Ising model on the triangular lattice, with J₁, J₃ and J₅

The infinite triangular lattice consists of the integer points (x, y), with metric R² = x² + xy + y². Each site has a spin σ = ±1, and H = Σ J σᵢσⱼ, counting each pair once, with couplings labelled by symmetry class.

class | R² | example | pairs per site
1 | 1 | (0,0) to (1,0) | 3
3 | 4 | (0,0) to (2,0) | 3
5 | 9 | (0,0) to (3,0) | 3

Bound the ground-state energy per site, E₀, for (J₁, J₃, J₅) = (−3, 3, 2), (−8, 5, −1), (3, 2, 1), (−4, 1, 1), (2, 1, −1) and (1, −1, 1).

With spatial averages C = ⟨σᵢσⱼ⟩, the energy per site is E = 3J₁C₁ + 3J₃C₃ + 3J₅C₅. An inequality that holds in every state of a small cluster can be averaged over all the cluster's symmetry images. That makes it a linear constraint on these moments in any configuration, periodic or not. Below, a, b, c, … are the values on a cluster's sites, in order, and brackets give the classes of their pairs. Each step adds a constraint that the last optimum violates, and minimizes E again. The steps were picked from a wider search, with the final certificate known.

For (−3, 3, 2), E = −9C₁ + 9C₃ + 6C₅. Term by term, E ≥ −24 at the moments (C₁, C₃, C₅) = (1, −1, −1).
On the straight row a (0,0), b (1,0), c (2,0) [ab, bc in class 1; ac in 3], ⟨(a−b+c)²⟩ = 3 − 4C₁ + 2C₃ ≥ 1, as the sum is odd, so L₁ = 1 − 2C₁ + C₃ ≥ 0. It was −2 at the last optimum; now linear programming gives E ≥ −15 at (0, −1, −1).
On the equilateral triangle a (0,0), b (3,0), c (0,3) [all pairs in class 5], (a+b+c)² ≥ 1 gives L₂ = 1 + 3C₅ ≥ 0. It was −2; now E ≥ −11 at (0, −1, −1/3).
On (0,0), (2,0), (0,2) [all pairs in class 3], (a+b+c)² ≥ 1 gives L₃ = 1 + 3C₃ ≥ 0. It was −2; now E ≥ −8 at (1/3, −1/3, −1/3).
The certificate is E + 8 = (9/2)L₁ + 2L₂ + (3/2)L₃, in which no term is negative. From above, a search of periodic cells suggests σ = −1 only where x − y ≡ 0, 1, 2, 3 mod 8 (8-site cell). Per cell 8 of 24, 16 of 24 and 16 of 24 pairs are antiparallel, which matches the optimum, so E₀ = −8.
Relative to the ordering energy (a uniformly random configuration’s energy minus this one’s), 8, the gap went 200%, 88%, 38%, 0, and dropping one constraint reopens it to 75% (L₁), 50% (L₂) or 38% (L₃). For general couplings the multipliers are −3J₁/2 on L₁, J₅ on L₂ and (J₁ + 2J₃)/2 on L₃. Varying J₅ alone, the proof holds for J₅ ≥ 0. Below 0 the structure is beaten by σ = −1 only where y ≡ 0, 1 mod 4 (4-site cell), with moments (1/3, −1/3, 1/3).

For (−8, 5, −1), E = −24C₁ + 15C₃ − 3C₅. With L₁ to L₃, E ≥ −16 at (1/3, −1/3, 1).
On (0,0), (1,0), (3,0) [ab in 1; bc in 3; ac in 5], (b+c−a)² ≥ 1 gives L₄ = 1 − C₁ + C₃ − C₅ ≥ 0. It was −2/3; now E ≥ −14 at (1/3, −1/3, 1/3).
The certificate is E + 14 = (21/2)L₁ + (1/2)L₃ + 3L₄. Take σ = −1 only where y ≡ 0, 1 mod 4 (4-site cell). Per cell 4 of 12, 8 of 12 and 4 of 12 pairs are antiparallel, which matches the optimum, so E₀ = −14.
Relative to the ordering energy, 14, the gap went 14%, 0, and dropping one constraint reopens it to 100% (L₁), 7.1% (L₃) or 14% (L₄). As C₁ = 1/3 − (1/2)L₁ + (1/6)L₃, any configuration within ε of E₀ has 1/3 − (1/21)ε ≤ C₁ ≤ 1/3 + (1/3)ε.

For (3, 2, 1), E = 9C₁ + 6C₃ + 3C₅. With L₁ to L₄, E ≥ −12 at (−1, −1/3, −1/3).
On (0,0), (1,0), (0,1) [all pairs in class 1], (a+b+c)² ≥ 1 gives L₅ = 1 + 3C₁ ≥ 0. It was −2; now E ≥ −6 at (−1/3, −1/3, −1/3).
The certificate is E + 6 = L₂ + 2L₃ + 3L₅. Take σ = −1 only where x − y ≡ 0, 1 mod 4 (4-site cell). Per cell 8 of 12, 8 of 12 and 8 of 12 pairs are antiparallel, which matches the optimum, so E₀ = −6.
Relative to the ordering energy, 6, the gap went 100%, 0, and dropping one constraint reopens it to 33% (L₂), 67% (L₃) or 100% (L₅). The simpler choice of σ = +1 only where x − y ≡ 0 mod 3 (3-site √3×√3 cell) has moments (−1/3, −1/3, 1), so the certificate's nonzero term is L₂ = 4, and it lies 4 above the lower bound.

For (−4, 1, 1), E = −12C₁ + 3C₃ + 3C₅. With L₁ to L₅, E ≥ −10 at (1, 1, −1/3).
On the sites of L₄, (a−b+c)² ≥ 1 gives L₆ = 1 − C₁ − C₃ + C₅ ≥ 0. It was −4/3; now E ≥ −22/3 at (5/9, 1/9, −1/3).
The certificate is E + 22/3 = 5L₁ + (1/3)L₂ + 2L₆. Take σ = −1 only where y ≡ 0, 1, 2 mod 6 (6-site cell). Per cell 4 of 18, 8 of 18 and 12 of 18 pairs are antiparallel, which matches the optimum, so E₀ = −22/3.
Relative to the ordering energy, 22/3, the gap went 36%, 0, and dropping one constraint reopens it to 91% (L₁), 9.1% (L₂) or 36% (L₆). For general couplings the multipliers are J₃ − J₁ on L₁, (J₁ + 2J₃ + 3J₅)/3 on L₂ and −J₁ − 2J₃ on L₆. Varying J₅ alone, the proof holds for J₅ ≥ 2/3. Below 2/3 the structure is beaten by σ = +1 everywhere, with moments (1, 1, 1).

For (2, 1, −1), E = 6C₁ + 3C₃ − 3C₅. With L₁ to L₆, E ≥ −6 at (−1/3, −1/3, 1).
The certificate is E + 6 = L₃ + 2L₅ + 3(1 − C₅). Take σ = +1 only where x − y ≡ 0 mod 3 (3-site √3×√3 cell). Per cell 6 of 9, 6 of 9 and 0 of 9 pairs are antiparallel, which matches the optimum, so E₀ = −6.
Relative to the ordering energy, 6, dropping one constraint reopens the gap to 67% (L₅). Dropping just L₃ costs nothing. The simpler choice of σ = −1 only where y ≡ 0 mod 2 (2-site cell) has moments (−1/3, 1, −1/3), so the certificate's nonzero terms are L₃ = 4 and 1 − C₅ = 4/3, and it lies 4 + 3·(4/3) = 8 above the lower bound.

For (1, −1, 1), E = 3C₁ − 3C₃ + 3C₅. With L₁ to L₆, E ≥ −5 at (−1/3, 1, −1/3).
The certificate is E + 5 = L₂ + L₅ + 3(1 − C₃). Take σ = −1 only where y ≡ 0 mod 2 (2-site cell). Per cell 4 of 6, 0 of 6 and 4 of 6 pairs are antiparallel, which matches the optimum, so E₀ = −5.
Relative to the ordering energy, 5, dropping one constraint reopens the gap to 40% (L₅). Dropping just L₂ costs nothing. For general couplings the multipliers are J₅ on L₂, J₁ on L₅ and −3J₃ on (1 − C₃). Varying J₅ alone, the proof holds for J₅ ≥ 0.

The searches whose results were kept took 0.6 s.